The low levels of He₄H⁸⁺ as a piece of the face-centred cubic lattice

Nuclei 1–5, of charges 2, 2, 1, 2, 2, are fixed at (0,0,1), (1,0,0), (1,0,2), (1,2,2) and (2,1,2), in units of 2/√2. An electron in ℝ³, at distances r₁, …, r₅ from them, has H = −½Δ − 2/r₁ − 2/r₂ − 1/r₃ − 2/r₄ − 2/r₅ in atomic units. Which levels lie below −3.38, and in what order?

Bounds are rounded outwards (lower ones down, upper ones up). Gaps come from the printed bounds.

The point group C₂ makes the sites within {1,5} and {2,4} equivalent. Its 2 symmetry sectors are named here by a function that belongs to each, about the centroid, (s) being the invariant one. The second level of (s) is called 2(s). One s orbital on each of the 5 sites spans 3×(s) and 2×(x), and the 15 p orbitals span 7×(s) and 8×(x).

The table gives the distances Rᵢⱼ and, from their unrounded values, the potential of the other charges Zⱼ and ⟨H⟩ (rounded up) in each nucleus's own 1s orbital.
site | to 1 | to 2 | to 3 | to 4 | to 5 | Σ Zⱼ/Rᵢⱼ | 1s energy
1 | 0 | 2 | 2 | 3.46 | 3.46 | 2.65 | −4.65
2 | 2 | 0 | 2.83 | 4 | 3.46 | 2.43 | −4.42
3 | 2 | 2.83 | 0 | 2.83 | 2 | 3.41 | −3.78

By Birman–Schwinger, the levels below −(2.6)²/2 are as many as the eigenvalues above 2.6 of Σ ZᵢPᵢₙ/n, where Zᵢ is site i's charge and Pᵢₙ projects on its shell n of Sturmians (hydrogen orbitals with exponent 2.6) in the inner product of −½Δ + 3.38. Past shell N, replacing 1/n by 0 can only lower that count, and by 1/(N+1) only raise it. The larger count is finite once 9/(N+1) < 2.6, from N = 3 on. Interval arithmetic gives these numbers of levels in each sector, and of states in all:
N | (s) | (x) | states | time
2 | ≥0 | ≥0 | ≥0 | 4 ms
3 | 0–11 | 0–10 | 0–21 | 20 ms
4 | 1–5 | 1–3 | 2–8 | 30 ms
6 | 2–3 | 2 | 4–5 | 70 ms
8 | 3 | 2 | 5 | 0.3 s
So exactly 5 states, not counting spin, lie below −3.38.

Moving the exponent from 2.6 until a count changes encloses each level E.
level | N=4 (0.2 s) | N=6 (0.3 s) | N=10 (3.3 s) | functions | last gap/(−E)
1(s) | [−5.96, −3.91] | [−5.16, −4.50] | [−4.92, −4.78] | 965 | 3%
2(s) | [−5.83, −2.92] | [−4.82, −3.65] | [−4.42, −4.16] | 965 | 6%
3(s) | [−4.13, −2.48] | [−3.84, −3.30] | [−3.717, −3.636] | 965 | 2%
1(x) | [−5.95, −3.45] | [−5.11, −4.28] | [−4.84, −4.66] | 960 | 4%
2(x) | [−5.83, −3.01] | [−4.83, −3.67] | [−4.43, −4.18] | 960 | 6%
Of 6 pairs of levels in different sectors, these columns order 0, 1 and 4. N = 10 proves (1(s), 1(x), overlapping) < (2(x), 2(s), overlapping) < 3(s).

The counts are also what Lehmann's method needs. If (H−λ)(H+3.38) is negative on the span of m independent trial functions of a sector, the top m of its counted levels lie above λ. With Ritz's upper bounds, even-tempered s, p, d and f Gaussians of that symmetry give
1(s) in [−4.86048, −4.86036], 2(s) in [−4.307916, −4.307817] and 3(s) in [−3.68503, −3.68410] (392 functions, 15 s);
1(x) in [−4.76391, −4.76378] and 2(x) in [−4.32261, −4.32246] (368 functions, 13 s).
Taking the better of each pair of bounds, 1(s) < 1(x) < 2(x) < 2(s) < 3(s).

The first excitation, to 1(x), costs between 0.0964 and 0.0967.

With all lengths times 0.5, N = 10 gives 1(s) in [−8.131, −8.098], 1(x) in [−7.230, −7.172], 2(x) in [−5.87, −5.81], 2(s) in [−5.775, −5.720] and 3(s) in [−4.724, −4.662]. So these levels have the same order at both sizes.